Weighted clusters for the spin-1/2 Heisenberg model on the Union Jack lattice, J = (1, 0.3)

Spins 1/2 sit on the infinite Union Jack lattice (the dual of the tiling 4.8²). Its 2D cell has two sites (A, B), and A(1,0) is A shifted by (1,0) cells. Each cell's six bonds form two symmetry classes:
class 1, J₁ = 1: A–A(1,0), A–A(0,1) (making a connected net)
class 2, J₂ = 0.3: A–B, A–B(1,0), A–B(0,−1), A–B(1,−1) (making a connected net)
H = Σ J Sᵢ·Sⱼ counts each bond once, with ħ = 1. Bound the ground-state energy per site, e.

Bounds are rounded outwards (lower ones down, upper ones up), and a tiny safety margin can shift even round values. Unless stated otherwise, gaps and percentages come from the printed numbers.

Let c₁, c₂ be the means of ⟨S·S⟩ over each class. Then e = c₁ + 0.6 c₂. Adding angular momenta shows 4c₁ ≥ −3/2 on a four-arm star (A, A(1,0), A(−1,0), A(0,1), A(0,−1)) and 4c₁ + 4c₂ ≥ −2 on a square pyramid (B, A, A(−1,1), A(−1,0), A(0,1)). Multiplying by 0.1 and 0.15 and summing gives e ≥ −0.4500.

Any state bounds e from above. These repeat a unit along the given cell vectors, perhaps with commuting or disjoint gates on top, so that interval arithmetic can evaluate them on the infinite lattice.
optimized unit | repeated by | e ≤
four unentangled spins | (1,1) (1,−1) | −0.2612
four spins with 12 commuting gates exp(−iθSᶻSᶻ), one a bond, in local axes | (1,1) (1,−1) | −0.3318
one 16-site cluster | (2,−2) (1,3) | −0.3144
one 16-site cluster joined by two 4-site gates | (2,2) (2,−2) | −0.3409

For Anderson's cluster bound, spread one cell's total couplings, 2 for c₁ and 1.2 for c₂, over the matching terms in a cluster, to make an operator W. Averaged over its symmetry copies, ⟨W⟩ = 2e in the ground state, so e ≥ λ/2 for its lowest eigenvalue λ. The weights can be tuned, and other terms added with weights that cancel over equivalent places, since neither changes that average. These are six of 50 clusters tried with tuned weights, each the best trade-off of bound and simplicity in its size range, except V, picked as a weaker contrast:
I, B with its four neighbours: B, A, A(−1,0), A(0,1), A(−1,1)
II, a class-2 bond with six of its eight neighbours: A, B, A(−1,0), A(0,1), B(1,0), B(0,−1), A(1,0), A(0,−1)
III, a class-2 bond with its eight neighbours and one further site: A, B, A(−1,1), B(1,−1), A(1,−1), A(−1,0), A(0,1), A(1,0), A(0,−1), B(1,0), B(0,−1)
IV, A with its eight neighbours and four further sites: A, B, B(1,0), B(0,−1), B(1,−1), A(1,0), A(−1,0), A(0,1), A(0,−1), A(1,1), A(1,−1), A(−1,1), A(−1,−1)
V, B with its four neighbours and eight further sites: B, A, A(−1,0), A(0,1), A(−1,1), B(1,0), B(−1,0), B(0,1), B(0,−1), B(1,1), B(1,−1), B(−1,1), B(−1,−1)
VI, a class-1 square with twelve of its 17 neighbours: A, A(1,0), A(1,1), A(0,1), B, B(2,0), B(1,1), B(1,−1), A(−1,0), A(0,−1), A(2,0), A(1,−1), A(−1,1), A(0,2), A(2,1), A(1,2)

The table has certified lower bounds on e, with the number of free weights in brackets. The gap is from a row's best bound to the best trial state's energy, relative to that energy's magnitude, 0.3409.
cluster | sites | bonds by class | equal weights | tuned weights | added pair terms | added four-site terms | gap | seconds
I | 5 | 4+4 | −0.5001 | none free | none free | none free | 47% | <0.1
II | 8 | 4+9 | −0.4982 | −0.3919 (5) | −0.3916 (9) | −0.3914 (63) | 15% | 0.4
III | 11 | 8+14 | −0.4612 | −0.3896 (5) | −0.3892 (10) | −0.3850 (83) | 13% | 6
IV | 13 | 12+16 | −0.4170 | −0.3870 (3) | −0.3821 (6) | −0.3789 (53) | 11% | 12
V | 13 | 4+16 | −0.5121 | −0.5001 (2) | −0.5001 (6) | −0.5001 (53) | 47% | 2
VI | 16 | 16+16 | −0.4157 | −0.3814 (3) | −0.3732 (7) | not run | 9.5% | 24
On VI, tuned weights close 46% of the gap from −0.4157 and added pair terms 11%. The 11 sites of III beat the 13 of V by 0.1151.

Number the sites of VI from 1 to 16. Each row's terms share its weight evenly.
for | terms | equal weight | mean in a ground state of that W | tuned weight
c₁ | 1–2, 1–4, 2–3, 3–4 | 0.5 | −0.303 | 0.99
c₁ | 1–9, 1–10, 2–11, 2–12, 3–15, 3–16, 4–13, 4–14 | 1 | −0.338 | 0.97
c₁ | 9–13, 10–12, 11–15, 14–16 | 0.5 | −0.560 | 0.04
c₂ | 1–5, 1–8, 2–6, 2–8, 3–6, 3–7, 4–5, 4–7 | 0.6 | −0.071 | 0.93
c₂ | 5–9, 5–13, 6–11, 6–15, 7–14, 7–16, 8–10, 8–12 | 0.6 | −0.031 | 0.27
Equal weights let c₁ be −0.560 on 9–13 but −0.303 on the equivalent 1–2. Tuning gives these two terms the weights 0.010 and 0.25, and both means become −0.339 in a mixture of the tuned W's lowest states. For total Sᶻ = 0, 1, 2, 3, 4, W's lowest levels are −0.7627, −0.7580, −0.7526, −0.7260, −0.6818, and no other sector goes below the least of them. With these rounded weights, interval Cholesky factorization proves W ≥ −0.7627, so e ≥ −0.3814.

That optimum still tells apart operators that the lattice makes equivalent. Added terms equalize the sets (a) and (b) in turn, each the best of up to four tried, using three of the four further free weights.
set | added terms | mean just before its turn | weight
(a) | S·S on 1–3, 2–4 | 0.182 | −0.251
(a) | S·S on 1–12, 1–13, 2–10, 2–15, 3–11, 3–14, 4–9, 4–16 | 0.226 | 0.247
(a) | S·S on 9–10, 11–12, 13–14, 15–16 | 0.215 | 0.004
(b) | S·S on 1–15, 1–16, 2–13, 2–14, 3–9, 3–10, 4–11, 4–12 | −0.208 | 0.129
(b) | S·S on 9–12, 9–14, 10–11, 10–13, 11–16, 12–15, 13–16, 14–15 | −0.264 | −0.129
The five earlier weights are now 0.945, 1.024, 0.031, 0.974, 0.226. With this rounding, W ≥ −0.7465, so e ≥ −0.3733, a gain of 0.0081. With unrounded weights, the two steps bring 80% and 20% of the gain. The table's −0.3732 comes from a separate certificate, with all seven free weights tuned to seven decimals.

The best lower bound is the table's entry for VI with added pair terms, whose certificate isn't printed. So −0.3732 ≤ e ≤ −0.3409, which is 0.0797 to 0.1120 below the unentangled state's −0.2612. Diagonalizing 20 sites with periods (3,−1) (1,3) gives an uncertified −0.3722.
uncertified mean | optimum of cluster VI | best trial state | difference × coefficient in e
c₁ | −0.3324 | −0.3179 | 0.0145
c₂ | −0.0679 | −0.0384 | 0.0177
The last column adds up to 0.0322, which differs from cluster VI's gap of 0.0323 owing to rounding.

Retuning cluster IV, without added terms, at other values of J₂ gives these bounds, beside its uncertified means:
J₂ | e ≥ | c₁ | c₂
−0.3 | −0.3844 | −0.36 | 0.04
−0.1 | −0.3742 | −0.37 | 0.01
0.1 | −0.3742 | −0.37 | −0.01
0.5 | −0.4166 | −0.31 | −0.10
0.7 | −0.4717 | −0.24 | −0.16
1.1 | −0.6439 | −0.08 | −0.26
Used as a trial state at another J₂, the original ground state has energy e + (2c₂)(J₂ − 0.3), which can't be below that row's bound. Since e ≤ −0.3409, J₂ = 0.7 gives c₂ ≥ (−0.4717 + 0.3409)/0.8 ≥ −0.164 and J₂ = −0.3 gives c₂ ≤ (−0.3844 + 0.3409)/(−1.2) ≤ 0.037.